Lower bounds from smaller clusters, for charges (−1, −2, +5, −1, −1) of masses (2, 2, 1.5, 1.5, 1) in a plane

Five point charges move in a continuous plane, with H = Σ pᵢ²/2mᵢ + Σᵢ<ⱼ qᵢqⱼ/rᵢⱼ and ħ = 1. Particles 1 to 5 have charges −1, −2, +5, −1, −1 and masses 2, 2, 1.5, 1.5, 1. E is the bottom of the spectrum, at zero total momentum. Labels such as 13 name groups of particles. Bound E by splitting H.

Bounds are rounded outwards (lower ones down, upper ones up). Gaps, and percentages of them, come from the printed numbers.

If H is split into pieces, E is at least the sum of their ground energies. An attraction −g/r with kinetic energy νk²/2, where the momentum k is conjugate to the separation, has the ground energy −2g²/ν. An isolated pair has ν = 1/mᵢ + 1/mⱼ:
attracting pairs | g | ν | energy alone
13 | 5 | 7/6 | −300/7
23 | 10 | 7/6 | −171.4
34 | 5 | 4/3 | −37.5
35 | 5 | 5/3 | −30

Drop the repulsions (12, 14, 15, 24, 25, 45) and divide each particle's kinetic energy equally among its attractions. Rounded down, the pairs get ν₁₃ = ν₂₃ = 2/3; ν₃₄ = 5/6; ν₃₅ = 7/6, so E ≥ −2[25/(2/3) + 100/(2/3) + 25/(5/6) + 25/(7/6)] ≥ −477.86. Better, particle 3 gives 0.08 to 13 and 0.92 to 23. Then ν₁₃ = 0.5533; ν₂₃ = 1.113; ν₃₄ = 2/3; ν₃₅ = 1, and E ≥ −2[25/0.5533 + 100/1.113 + 25/(2/3) + 25/1] ≥ −395.07.

At zero total momentum p₁ can be eliminated, and any combination Σcₙpₙ with cⱼ − cᵢ = 1 (and c₁ = 0) is conjugate to the separation of i and j. A semidefinite program picks
k₁₃ = 0.835p₂ + p₃ + 0.74p₄ + 0.727p₅, ν₁₃ = 0.899
k₂₃ = −0.571p₂ + 0.429p₃ − 0.004p₄ − 0.014p₅, ν₂₃ = 1.116
k₃₄ = −0.07p₂ − 0.195p₃ + 0.805p₄ + 0.014p₅, ν₃₄ = 1.039
k₃₅ = −0.047p₂ − 0.124p₃ + 0.003p₄ + 0.876p₅, ν₃₅ = 1.333
To three decimals, Σνk² is 0.999p₂² + 1.164p₃² + 1.166p₄² + 1.498p₅² + 0.998p₂·p₃ + 0.999p₂·p₄ + 0.998p₂·p₅ + p₃·p₄ + 0.998p₃·p₅ + 0.998p₄·p₅, and twice the kinetic energy is p₂² + 1.167p₃² + 1.167p₄² + 1.5p₅² + p₂·p₃ + p₂·p₄ + p₂·p₅ + p₃·p₄ + p₃·p₅ + p₄·p₅. Unrounded, the latter minus the former is positive semidefinite. So E ≥ −2[25/0.899 + 100/1.116 + 25/1.039 + 25/1.333] ≥ −320.47.

A triple can also keep part of a repulsion. Each takes a positive part of the kinetic form, which fixes its three ν (rounded here, with their shares of the isolated values; the rest of each is spent in triples that lack that pair). Its energy is at least inf (hφ)/φ for its Hamiltonian h and any φ > 0 (Barta). Here log φ is a polynomial of 255 terms in compactified distances, and Bernstein expansions verify the infimum. With optimized shares:
123: potential −2.95/r₁₃ − 4.4/r₂₃ + 2/r₁₂, with ν₁₃ = 0.5795 (50%), ν₂₃ = 0.5123 (44%), ν₁₂ = 0.3480 (35%). Its pair 23 alone would have −75.58, and the triple is above −83.992.
134: potential −1.15/r₁₃ − 1.35/r₃₄ + 1/r₁₄, with ν₁₃ = 0.2672 (23%), ν₃₄ = 0.3596 (27%), ν₁₄ = 0.2243 (19%). Its pair 34 alone would have −10.14, and the triple is above −12.848.
135: potential −0.9/r₁₃ − 1.3/r₃₅ + 1/r₁₅, with ν₁₃ = 0.2136 (18%), ν₃₅ = 0.4479 (27%), ν₁₅ = 0.3009 (20%). Its pair 13 alone would have −7.584, and the triple is above −9.094.
234: potential −3.5/r₂₃ − 2.75/r₃₄ + 2/r₂₄, with ν₂₃ = 0.4059 (35%), ν₃₄ = 0.5853 (44%), ν₂₄ = 0.3560 (31%). Its pair 23 alone would have −60.36, and the triple is above −65.602.
235: potential −2.1/r₂₃ − 2.55/r₃₅ + 2/r₂₅, with ν₂₃ = 0.2436 (21%), ν₃₅ = 0.6118 (37%), ν₂₅ = 0.4198 (28%). Its pair 23 alone would have −36.21, and the triple is above −38.865.
345: potential −0.9/r₃₄ − 1.15/r₃₅ + 1/r₄₅, with ν₃₄ = 0.2495 (19%), ν₃₅ = 0.3996 (24%), ν₄₅ = 0.3017 (18%). Its pair 35 alone would have −6.619, and the triple is above −7.547.
So E ≥ −83.992 − 12.848 − 9.094 − 65.602 − 38.865 − 7.547 ≥ −217.95.

From above, 300 correlated Gaussians give E ≤ −211.54, in ball arithmetic. Relative to that energy:
pieces | E ≥ | gap | seconds
pairs, equal shares | −477.86 | 126% | –
pairs, tuned shares | −395.07 | 87% | –
pairs, mixed momenta | −320.47 | 51% | 0.04
triples | −217.95 | 3.0% | 230
Thus −217.95 ≤ E ≤ −211.54, from the row for triples. Triples close 94% of the gap that pairs leave.

The rest is uncertified. The triples' own trial energies add up to −216.29, so up to about 26% of their gap comes from bounding them, and the rest from the splitting. With the repulsions dropped, the best triples would give about −315. In the Gaussian state the repulsion is 23.2 (12), 6.94 (14), 4.87 (15), 18.6 (24), 11.9 (25) and 4.37 (45), or 64% of the pairs' gap of 108.93. Each triple's mean in that state exceeds its bound. The last column is the loss, relative to |E|, of the best splitting without that triple and its copies.
triple | mean | excess, over all copies | loss without it
123 | −82.386 | 1.606 | 14%
134 | −11.974 | 0.874 | 3.4%
135 | −8.418 | 0.676 | 2.5%
234 | −64.148 | 1.454 | 11%
235 | −37.740 | 1.125 | 8.1%
345 | −6.878 | 0.669 | 2.2%

The relaxations' optimal ⟨1/r⟩, beside the Gaussian state's:
pairs | coupling | pairs' optimum | triples' optimum | Gaussians
12 | +2 | dropped | 11 | 11.6
13 | −5 | 22.2 | 14 | 13.8
14 | +1 | dropped | 6.2 | 6.94
15 | +1 | dropped | 4.5 | 4.87
23 | −10 | 35.8 | 33 | 33.8
24 | +2 | dropped | 9.0 | 9.31
25 | +2 | dropped | 6.1 | 5.97
34 | −5 | 19.2 | 11 | 10.7
35 | −5 | 15.0 | 7.6 | 6.54
45 | +1 | dropped | 4.0 | 4.37